The scattering length of the potential e^(−r)/r^(3/2) in the s wave, bounded by its Born series

In the continuum in three dimensions, H = −∇² + g v(r) (ħ = 1, mass ½), with v(r) = e^(−r)/r^(3/2). At zero energy and ℓ = 0 the radial function R approaches 1 − a/r. How tightly do N Born terms confine a at g = −0.93 and g = 8, and what changes with ℓ = 1?

Bounds are rounded outwards (lower ones down, upper ones up), as is the limit on the eigenvalues x, but coefficients in formulas go to the nearest. Percentages, except shares of μ, come from the printed numbers.

In the Born series a = m₀g − m₁g² + m₂g³ − …, each order inserts v and the zero-energy Green function 1/max(r, s) once more. Piecewise Taylor polynomials enclose these nested integrals in 0.5 s:

m₀ = ∫ r² v dr = √π/2 ≈ 0.8862269
m₁ ≈ 0.5707963, m₂ ≈ 0.4531271, m₃ ≈ 0.3780147, m₄ ≈ 0.3200376, m₅ ≈ 0.2722527, m₆ ≈ 0.2319777

These are moments of a positive measure μ on the eigenvalues x of the Birman–Schwinger kernel K = √v (−∇²)⁻¹ √v, and a = ∫ g dμ/(1 + gx). Here Tr K = √π ≈ 1.7725 and Tr K² ≈ 0.85841, which exceeds each x², so 0 < x < 1/1.07. For g > −1.07, Jensen's inequality for dμ shows that 0.886227g/(1 + 0.644075g) is below a for repulsion and above it for attraction. For x dμ it gives a ≤ 0.886227g − 0.570796g²/(1 + 0.793851g). For (1 − 1.07x)dμ, whose mean is (m₁ − 1.07m₂)/(m₀ − 1.07m₁) ≈ 0.312008, it gives a ≥ 0.413532g/(1 + 0.312008g) + 0.472695g/(1 + 100g/107). With m₀m₂ − m₁² ≈ 0.075765, m₀m₃ − m₁m₂ ≈ 0.076364 and m₁m₃ − m₂² ≈ 0.010445, the two-point Gauss rule sharpens the first formula to (0.886227g + 0.322432g²)/(1 + 1.00790g + 0.137864g²). Decimals are shown rounded, while these formulas, the Born sums and the bounds use unrounded ones. The tables use such rules for N moments, fixing nodes at the ends of the range as needed (Radau, Lobatto), and gaps are relative to a as found by direct integration.

At g = −0.93 the sector has no bound state, since 0.93 < 1.07:
N | Born sum | lower | upper | gap
1 | −0.8242 | −6.30 | −0.82 | 180%
2 | −1.318 | −4.60 | −2.05 | 84%
3 | −1.682 | −3.91 | −2.71 | 39%
4 | −1.965 | −3.56 | −2.998 | 18%
5 | −2.188 | −3.19 | −3.0336 | 5.1%
6 | −2.364 | −3.063 | −3.03806 | 0.82%
7 | −2.503 | −3.0399 | −3.038315 | 0.052%
Direct integration (uncertified) gives −3.038332, so the four-term sum misses by 35% and the Gauss rule by 1.3%.

At g = 8 the series diverges, its radius being below m₀/m₁ ≈ 1.553:
N | Born sum | lower | upper | gap
1 | 7.090 | 0.83 | 7.09 | 384%
2 | −29.44 | 1.15 | 2.79 | 101%
3 | 202.6 | 1.39 | 2.13 | 45%
4 | −1346 | 1.550 | 1.91 | 22%
5 | 9141 | 1.570 | 1.672 | 6.3%
6 | −62230 | 1.6230 | 1.662 | 2.4%
7 | 424300 | 1.6244 | 1.6327 | 0.51%
Direct integration (uncertified) gives 1.6302, so the upper bound has 78% of the slack at N = 4.

With ℓ = 1, R approaches r − a/r²:
m₀ = ∫ r⁴ v dr/3 = 5√π/8 ≈ 1.107784
m₁ ≈ 0.04338736, m₂ ≈ 0.003726233, m₃ ≈ 0.0004162054
Now Tr K = √π/3 ≈ 0.59082 and Tr K² ≈ 0.036119, so 0 < x < 1/5.2. For g > −5.2, 1.02761g/(1 + 0.0272181g) + 0.0801724g/(1 + 5g/26) ≤ a ≤ 1.10778g − 0.0433874g²/(1 + 0.0858829g). At g = −0.93 that is −1.07130 ≤ a ≤ −1.071021, around the integrated −1.0711145, a gap of 0.026% instead of 39%. The Gauss rule (1.10778g + 0.104321g²)/(1 + 0.133337g + 0.00185858g²) gives a ≤ −1.0711110. Numerically, the largest x is 1/7.019 instead of 1/1.173, and its share of μ 9.6% instead of 68%.